Weighted Anderson clusters for the spin-(1, ½, ½) Heisenberg chain of edge-sharing pentagons

Each cell n ∈ ℤ has spins aₙ, bₙ and cₙ of lengths 1, ½ and ½ (ħ = 1), and

H = Σₙ [aₙ·bₙ₊₁ + bₙ·cₙ + cₙ·aₙ₊₁ + aₙ·bₙ].

Bound the ground-state energy per cell, e, by sharing each coupling among its copies in a finite cluster, equally and then optimally.

Gaps come from the printed, rounded bounds.

If the translates of K add up to H, then e is at least K's lowest level. All bounds are verified and rounded outwards. On the consecutive sites a₁, b₁, c₁, a₂, b₂ (written a₁…b₂), equal shares give

K = a₁·b₂ + b₁·c₁ + c₁·a₂ + (1/2) (a₁·b₁ + a₂·b₂).

The sectors of K begin at −2.625 for total spin ½ (6 multiplets), −2.253 for 3/2 (7), −0.397 for 5/2 (4) and 1.75 for 7/2 (1). So e ≥ −2.625.

The lowest multiplet has ⟨a₁·b₁⟩ = −0.94 and ⟨a₂·b₂⟩ = −0.21. To first order, moving part of a positive coupling to a copy with a higher mean raises the level. Optimizing and rounding gives

K = a₁·b₂ + b₁·c₁ + c₁·a₂ + 0.25 a₁·b₁ + 0.75 a₂·b₂.

The sectors of K begin at −2.4712 for total spin ½, −2.445 for 3/2, −0.618 for 5/2 and 1.75 for 7/2. So e ≥ −2.472. This cluster's −2.463 in the table below uses the shares before rounding.

Matrix-product states of bond dimension χ give e ≤ −2.010 (χ = 2), −2.207 (χ = 4), −2.237 (χ = 8), −2.239 (χ = 16) and −2.241 (χ = 32 to 48). For 9 of the 17 clusters tried, picked by their results, the table has the lower bound with equal shares, that level's total spin, and the bound with optimized shares. A gap is the distance to −2.241 as a fraction of |e| ≈ 2.241.

cluster | spins | states | equal shares | total spin | gap | optimized | gap | time
a₁…b₂ | 5 | 72 | −2.625 | ½ | 17% | −2.463 | 9.9% | 0.02 s
c₁…b₃ | 6 | 144 | −2.513 | 1 | 12% | −2.440 | 8.9% | 0.04 s
c₁…c₃ | 7 | 288 | −2.492 | ½ | 11% | −2.397 | 7.0% | 0.05 s
a₁…b₃ | 8 | 864 | −2.509 | ½ | 12% | −2.345 | 4.6% | 0.1 s
a₁…c₃ | 9 | 1728 | −2.537 | 1 | 13% | −2.340 | 4.4% | 0.2 s
b₁…a₄ | 9 | 1728 | −2.614 | 0 | 17% | −2.396 | 6.9% | 0.2 s
c₁…b₄ | 9 | 1728 | −2.398 | 1 | 7.0% | −2.324 | 3.7% | 0.1 s
c₁…c₄ | 10 | 3456 | −2.390 | ½ | 6.6% | −2.314 | 3.3% | 0.1 s
a₁…b₄ | 11 | 10368 | −2.442 | ½ | 9.0% | −2.298 | 2.5% | 0.5 s

So −2.298 ≤ e ≤ −2.241. The lower bound comes from the row a₁…b₄, by a separate certificate that is not printed. Optimized, a₁…b₃ already beats the −2.390 of ten spins with equal shares. The cluster b₁…a₄, which cuts a₀·b₁, a₁·b₂, a₁·b₁ on the left and a₃·b₄, a₄·b₅, a₄·b₄ on the right, leaves an optimized gap of 0.155, which is 1.9 times the 0.083 of c₁…b₄, which cuts a₁·b₂, b₁·c₁ on the left and a₄·b₅, b₄·c₄ on the right. On c₁…b₄ optimizing gains 0.074. With the rest kept equal, reweighting aₙ·bₙ₊₁ alone recovers 1% of the unrounded gain; bₙ·cₙ alone, 8%; cₙ·aₙ₊₁ alone, 8%; aₙ·bₙ alone, 48% (separate gains need not add up).

On a₁…b₄, the rounded shares below, listed from left to right, prove e ≥ −2.301. This cluster's −2.298 in the table above uses the shares before rounding. At the optimum, some state of the lowest level gives all copies of a term one mean. The means are uncertified.

term | copies' means at equal shares | new shares | common mean at the optimum | trial state
aₙ·bₙ₊₁ | −0.93, −0.90, −0.76 | 0.2, 0.51, 0.29 | −0.783 | −0.856
bₙ·cₙ | −0.11, −0.16, −0.12 | 0.21, 0.46, 0.33 | −0.162 | −0.094
cₙ·aₙ₊₁ | −0.97, −0.93, −0.96 | 0.46, 0.4, 0.14 | −0.909 | −0.949
aₙ·bₙ | −0.96, −0.15, −0.29, −0.60 | 0.03, 0.37, 0.45, 0.15 | −0.443 | −0.342

Periodic rings have the uncertified energies per cell −2.2200 for 3 cells (above [−2.298, −2.241]) and −2.2326 for 4 (above).

With coupling J on aₙ·bₙ, the cluster a₁…b₂ has these rounded best shares. The upper bounds use χ ≤ 16.

J | equal-share bound | shares of aₙ·bₙ | e ≥ | e ≤
0.25 | −2.302 | 0.08, 0.17 | −2.261 | −2.095
0.5 | −2.383 | 0.15, 0.35 | −2.296 | −2.122
1.5 | −2.953 | 0.25, 1.25 | −2.791 | −2.656
2 | −3.343 | 0.25, 1.75 | −3.213 | −3.123